A dilute three-dimensional Bose gas with three repulsive steps

Spinless bosons fill space, with ħ = mass = 1 and a pair potential v(r) that is 36 up to r = 0.2, 25 up to r = 0.4, 16 up to r = 1 and 0 beyond. We bound the ground-state energy per particle, e, in the thermodynamic limit, at the densities n = 0.0005, n = 2×10⁻⁸, n = 10⁻¹⁰ and n = 2×10⁻¹³.

Bounds on e are rounded outwards (lower ones down, upper ones up), and the gaps between them come from the printed numbers. Each k² is rounded down.

Solve ∇²f = vf outwards, with sinh(κr)/r and cosh(κr)/r, κ = √v: κ = 6 gives f′/f = 2.197 at r = 0.2, κ = 5 gives f′/f = 2.750 at r = 0.4 and κ = 4 gives f′/f = 3.009 at r = 1. Matching 1 − a/r gives the scattering length a = 3.009/4.009 = 0.7506. Energies marked * are in units of the dilute limit, 2πna. The mean field would give e* ≤ 7.401.

Dyson's lemma. If −∇²f + vf = k²f has f > 0 and f′ ≥ 0 up to R, then integrating along rays in the other particles' Voronoi cells gives H ≥ k²X/2, where X counts the particles with a neighbour within R. The others form a packing, so their share is at most √2/(nR³) (Hales), and e ≥ k²(1 − share)/2.

From above, take such an f with f′(b) just above 0, scaled to 1 from b on. Its product over pairs has e = (n/2)∫g(v − ½∇²ln f) (Jackson–Feenberg). The bracket is nonnegative, and as f ≤ 1 the pair distribution obeys g ≤ f²/(1 − h)², with h = n∫(1 − f²). So e ≤ e₂/(1 − h)², where e₂ = (n/2)∫(f′² + vf²).

Quantity | n = 0.0005 | n = 2×10⁻⁸ | n = 10⁻¹⁰ | n = 2×10⁻¹³
na³ | 0.000211 | 8.46×10⁻⁹ | 4.23×10⁻¹¹ | 8.46×10⁻¹⁴
R | 17 | 530 | 3200 | 26000
k² | 0.000497 | 1.51×10⁻⁸ | 6.87×10⁻¹¹ | 1.28×10⁻¹³
packed share | 0.5757 | 0.475 | 0.43158 | 0.402
e* ≥ | 0.0447 | 0.0420 | 0.0414 | 0.0405
b | 6 | 200 | 1000 | 8000
h | 0.03632 | 0.00151 | 0.000189 | 0.0000242
e₂* | 1.17182 | 1.0045 | 1.0009 | 1.0001
e* ≤ | 1.2619 | 1.0076 | 1.0013 | 1.0002

Cells (Lieb–Yngvason). In Neumann cells of side ℓ, keep a share η of the kinetic energy, with gap Δ = ηπ²/(2ℓ²), and turn the rest into UX, with U = (1 − η)k²/2. In the constant state |0⟩ of p particles, let q be the chance that a pair is within R, and q₀ ≤ 1 its value without walls. Then ⟨X⟩ ≥ x = p(q/q₀)(1 − (1 − q₀)^(p−1)), and counting pairs gives ⟨X²⟩/⟨X⟩ ≤ w = min(p, p(p − 1)q[2 + (p − 2)(4q₀ + (p − 3)q)]/x). Since X ≥ X|0⟩⟨0|X/⟨X⟩, the cell's energy Eₚ is at least the smaller root of E² − (Δ + Uw)E + ΔUx, and E₁ = 0. If Eₚ ≥ μp − c up to a p at which Eₚ ≥ μp, superadditivity extends that to all p, and e ≥ μ − c/(nℓ³). The tables show a few p, and their x, w and Eₚ* use unrounded inputs.

n = 0.0005: ℓ = 16, R = 6.5, k² = 0.0102 and η = 0.54 give Δ* = 4.41, U* = 0.995 and q = 0.1694. Take μ* = 0.2388.
p | 2 | 4 | 6
x | 0.3389 | 1.516 | 2.924
w | 2.000 | 4.000 | 6.000
Eₚ* | 0.2415 | 0.8868 | 1.435
Eₚ* − μ*p | −0.2361 | −0.0684 | 0.0022
The worst of all p ≤ 6 is p = 1, so e* ≥ 0.2388 − 0.2388/2.048, which certifies 0.122.

n = 2×10⁻⁸: ℓ = 580, R = 140, k² = 8.28×10⁻⁷ and η = 0.21 give Δ* = 32.7, U* = 3.47 and q = 0.04419. Take μ* = 0.6648.
p | 2 | 4 | 8 | 11
x | 0.08838 | 0.4997 | 2.078 | 3.755
w | 2.000 | 2.717 | 5.645 | 9.453
Eₚ* | 0.2544 | 1.391 | 4.980 | 7.318
Eₚ* − μ*p | −1.0752 | −1.2682 | −0.3384 | 0.0052
The worst of all p ≤ 11 is p = 4, so e* ≥ 0.6648 − 1.2682/3.90224, which certifies 0.339.

n = 10⁻¹⁰: ℓ = 4800, R = 670, k² = 7.5×10⁻⁹ and η = 0.18 give Δ* = 81.7, U* = 6.52 and q = 0.009686. Take μ* = 0.9563.
p | 2 | 5 | 11 | 21 | 30
x | 0.01937 | 0.1904 | 1.013 | 3.657 | 7.211
w | 2.000 | 2.233 | 3.270 | 6.874 | 12.39
Eₚ* | 0.1091 | 1.066 | 5.533 | 17.94 | 28.73
Eₚ* − μ*p | −1.8035 | −3.7155 | −4.9863 | −2.1423 | 0.041
The worst of all p ≤ 30 is p = 11, so e* ≥ 0.9563 − 4.9863/11.0592, which certifies 0.505.

n = 2×10⁻¹³: ℓ = 48000, R = 4700, k² = 2.16×10⁻¹¹ and η = 0.1 give Δ* = 227, U* = 10.3 and q = 0.003513. Take μ* = 1.3041.
p | 2 | 11 | 22 | 45 | 67
x | 0.007027 | 0.3797 | 1.561 | 6.400 | 13.71
w | 2.000 | 2.437 | 3.795 | 9.807 | 19.99
Eₚ* | 0.066409 | 3.5741 | 14.514 | 54.787 | 94.831
Eₚ* − μ*p | −2.541791 | −10.771 | −14.1762 | −3.8975 | 7.4563
The worst of all p ≤ 67 is p = 22, so e* ≥ 1.3041 − 14.1762/22.1184, which certifies 0.663.

Result | n = 0.0005 | n = 2×10⁻⁸ | n = 10⁻¹⁰ | n = 2×10⁻¹³
e* ≥, cells reoptimized for Temple's Ux(Δ − Uw)/(Δ − Ux) | 0.0694 | 0.307 | 0.486 | 0.656
best gap/upper bound | 90% | 66% | 50% | 34%